Forces and potentials from energy bounds for ¹Σg⁺, ³Σu⁺ and ¹Σu⁺ in BHe₂⁷⁺ (line, R = 0.5 bohr)

Two electrons move in the continuum around fixed nuclei: He(1), B and He(2) lie on a line in that order, with spacing R, where R = 0.5. In atomic units Ĥ = h₁ + h₂ + 1/r₁₂, with h = −∇²/2 − 2/r_He(1) − 5/r_B − 2/r_He(2). Energies omit the nuclear repulsion, 2·10/0.5 + 4/1 = 44. The point group is D∞h, of whose rotations about the z axis only multiples of 45° are used to sort the states. In each of the sectors ¹Σg⁺ (totally symmetric), ³Σu⁺ (transforming like z) and ¹Σu⁺, the levels are E₀ ≤ E₁ ≤ …, with each multiplet counted once. What does an enclosure of E₀ prove about the exact state?

Bounds are rounded outwards (lower ones and ρ down, upper ones up), and the factor 2λ + 2c − s is rounded up. Relative widths come from the printed numbers.

Certified lower bounds on the levels of h include −20.462 (1σg), −10.543 (1σu), −7.882 (2σg), −5.104 (3σg), −4.431 (2σu) and −2.623 (3σu). Their sums bound the levels of Ĥ, as the repulsion is positive. Bazley's projection, 1/r₁₂ ≥ (Q r₁₂ Q)⁻¹ with Q spanned by the pairs of 44 orbitals, restores part of it:

sector | some low configurations without repulsion | Bazley's E₀ ≥ | Bazley's E₁ ≥
¹Σg⁺ | (1σg)² −40.924, 1σg 2σg −28.344, 1σg 3σg −25.566 | −38.072 | −26.789
³Σu⁺ | 1σg 1σu −31.005, 1σg 2σu −24.893, 1σg 3σu −23.085 | −29.484 | −24.116
¹Σu⁺ | 1σg 1σu −31.005, 1σg 2σu −24.893, 1σg 3σu −23.085 | −29.114 | −24.057

A normalized ψ of K correlated Gaussians has λ = ⟨Ĥ⟩ and r = (Ĥ − λ)ψ. Even with half its kinetic energy, h is certified to stay above −34. So with T the electrons' kinetic energy and any s > 0, Ĥ + c ≥ (T + s)/2 for c = 68 + s/2. Given ρ ≤ E₁ and μ ≥ ⟨r|(Ĥ + c)⁻¹|r⟩, the weighted Temple inequality bounds λ − E₀ by ε = μ(ρ + c)/(ρ − λ). Where Bazley's bound on E₀ is closer, ε is the distance to that. The part χ of ψ orthogonal to the exact state lies above ρ and has ⟨χ|Ĥ − E₀|χ⟩ ≤ ε, so ‖χ‖² ≤ b = ε/(ρ − λ) and ⟨χ|T|χ⟩ ≤ τ = 2ε + (2λ + 2c − s)b. By hydrogen's inequality ⟨χ|1/r|χ⟩ ≤ ‖χ‖‖∇χ‖, its 1/r₁₂ is at most √(bτ), and its Σ1/r over both electrons twice that. For an operator A ≥ 0, √⟨A⟩ obeys the triangle inequality, so the exact mean lies between the two values (√⟨ψ|A|ψ⟩ ± √⟨χ|A|χ⟩)², once the larger is divided by 1 − b. Each step is rounded outwards, with μ covering the rounding of λ, and each ± has one more unit in its last digit for the rounding of the root before it.

¹Σg⁺ has ρ = −26.789, s = 20 and c = 78. Some smaller bases give:

K | λ | μ | ε | b | τ | √(T in ψ) ± √τ | exact T
16 | −37.8592 | 0.0154 | 0.0713 | 0.00645 | 0.532 | 4.842 ± 0.731 | [16, 32]
32 | −37.86475 | 0.00141 | 0.00652 | 0.000589 | 0.0486 | 4.842 ± 0.222 | [21.3, 25.7]
64 | −37.865253 | 9.96×10⁻⁵ | 0.000461 | 4.17×10⁻⁵ | 0.00344 | 4.8423 ± 0.0588 | [22.8, 24.1]

At K = 128 (19 s), λ = −37.8652861 and μ = 6.72×10⁻⁶. Rounding up, ε = 0.0000311, b = 0.0000311/11.0762861 = 2.81×10⁻⁶, τ = 2·0.0000311 + 60.27·2.81×10⁻⁶ = 0.000232 and √(bτ) = 2.56×10⁻⁵.

A | mean in ψ | its root ± √(bound in χ) | exact mean | relative width
T | 23.44796 | 4.8423 ± 0.0154 | [23.29, 23.60] | 1.3%
1/r₁₂ | 2.919069 | 1.70853 ± 0.00507 | [2.901, 2.937] | 1.2%
Σ1/r_He(1) | 4.061292 | 2.01526 ± 0.00717 | [4.032, 4.091] | 1.5%
Σ1/r_B | 9.597430 | 3.09797 ± 0.00717 | [9.553, 9.642] | 0.93%

³Σu⁺ has ρ = −24.116, s = 20 and c = 78. Some smaller bases give:

K | λ | μ | ε | b | τ | √(T in ψ) ± √τ | exact T
32 | −29.4658 | 0.00256 | 0.0182 | 0.00341 | 0.300 | 4.474 ± 0.549 | [15.4, 25.4]
64 | −29.46675 | 0.000178 | 0.00180 | 0.000337 | 0.0296 | 4.474 ± 0.174 | [18.4, 21.7]
128 | −29.466820 | 1.92×10⁻⁵ | 0.000194 | 3.63×10⁻⁵ | 0.00319 | 4.4743 ± 0.0566 | [19.5, 20.6]

At K = 256 (57 s), λ = −29.4668262 and μ = 3.52×10⁻⁶. Rounding up, ε = 0.0000355, b = 0.0000355/5.3508262 = 6.64×10⁻⁶, τ = 2·0.0000355 + 77.07·6.64×10⁻⁶ = 0.000583 and √(bτ) = 6.23×10⁻⁵.

A | mean in ψ | its root ± √(bound in χ) | exact mean | relative width
T | 20.01899 | 4.4743 ± 0.0243 | [19.80, 20.24] | 2.2%
1/r₁₂ | 1.503672 | 1.22624 ± 0.00791 | [1.484, 1.524] | 2.7%
Σ1/r_He(1) | 4.22774 | 2.0561 ± 0.0113 | [4.181, 4.275] | 2.2%
Σ1/r_B | 6.81570 | 2.6107 ± 0.0113 | [6.75, 6.88] | 1.9%

¹Σu⁺ has ρ = −24.057, s = 20 and c = 78. Some smaller bases give:

K | λ | μ | ε | b | τ | √(T in ψ) ± √τ | exact T
32 | −29.0275 | 0.00328 | 0.0356 | 0.00717 | 0.631 | 4.475 ± 0.796 | [13, 28]
64 | −29.02878 | 0.000252 | 0.00274 | 0.000552 | 0.0486 | 4.475 ± 0.222 | [18.0, 22.1]
128 | −29.028864 | 2.06×10⁻⁵ | 0.000224 | 4.51×10⁻⁵ | 0.00397 | 4.4753 ± 0.0632 | [19.4, 20.6]

At K = 256 (61 s), λ = −29.0288710 and μ = 3.77×10⁻⁶. Rounding up, ε = 0.0000410, b = 0.0000410/4.9718710 = 8.25×10⁻⁶, τ = 2·0.0000410 + 77.95·8.25×10⁻⁶ = 0.000726 and √(bτ) = 7.74×10⁻⁵.

A | mean in ψ | its root ± √(bound in χ) | exact mean | relative width
T | 20.02796 | 4.4753 ± 0.0271 | [19.78, 20.28] | 2.5%
1/r₁₂ | 1.875266 | 1.36940 ± 0.00881 | [1.851, 1.900] | 2.6%
Σ1/r_He(1) | 4.14987 | 2.0371 ± 0.0126 | [4.09, 4.21] | 2.9%
Σ1/r_B | 6.86652 | 2.6204 ± 0.0126 | [6.80, 6.94] | 2.0%

The total energy E is E₀ ∈ [λ − ε, λ] plus the centres' own 44. The virial theorem gives the force on a uniform stretch, −R dE/dR = E + ⟨T⟩:

state | E | E + ⟨T⟩ | dE/dR | the frame tends to
¹Σg⁺ | [6.1346, 6.1348] | [29.4246, 29.7348] | [−59.47, −58.84] | expand
³Σu⁺ | [14.5331, 14.5332] | [34.3331, 34.7732] | [−69.55, −68.66] | expand
¹Σu⁺ | [14.9710, 14.9712] | [34.7510, 35.2512] | [−70.6, −69.5] | expand

The exact means are ordered (with chains of overlapping ones in braces) as follows.
T: {¹Σu⁺, ³Σu⁺} < ¹Σg⁺
1/r₁₂: ³Σu⁺ < ¹Σu⁺ < ¹Σg⁺
Σ1/r_He(1): {¹Σg⁺, ¹Σu⁺, ³Σu⁺}, where ¹Σg⁺ lies below ³Σu⁺
Σ1/r_B: {³Σu⁺, ¹Σu⁺} < ¹Σg⁺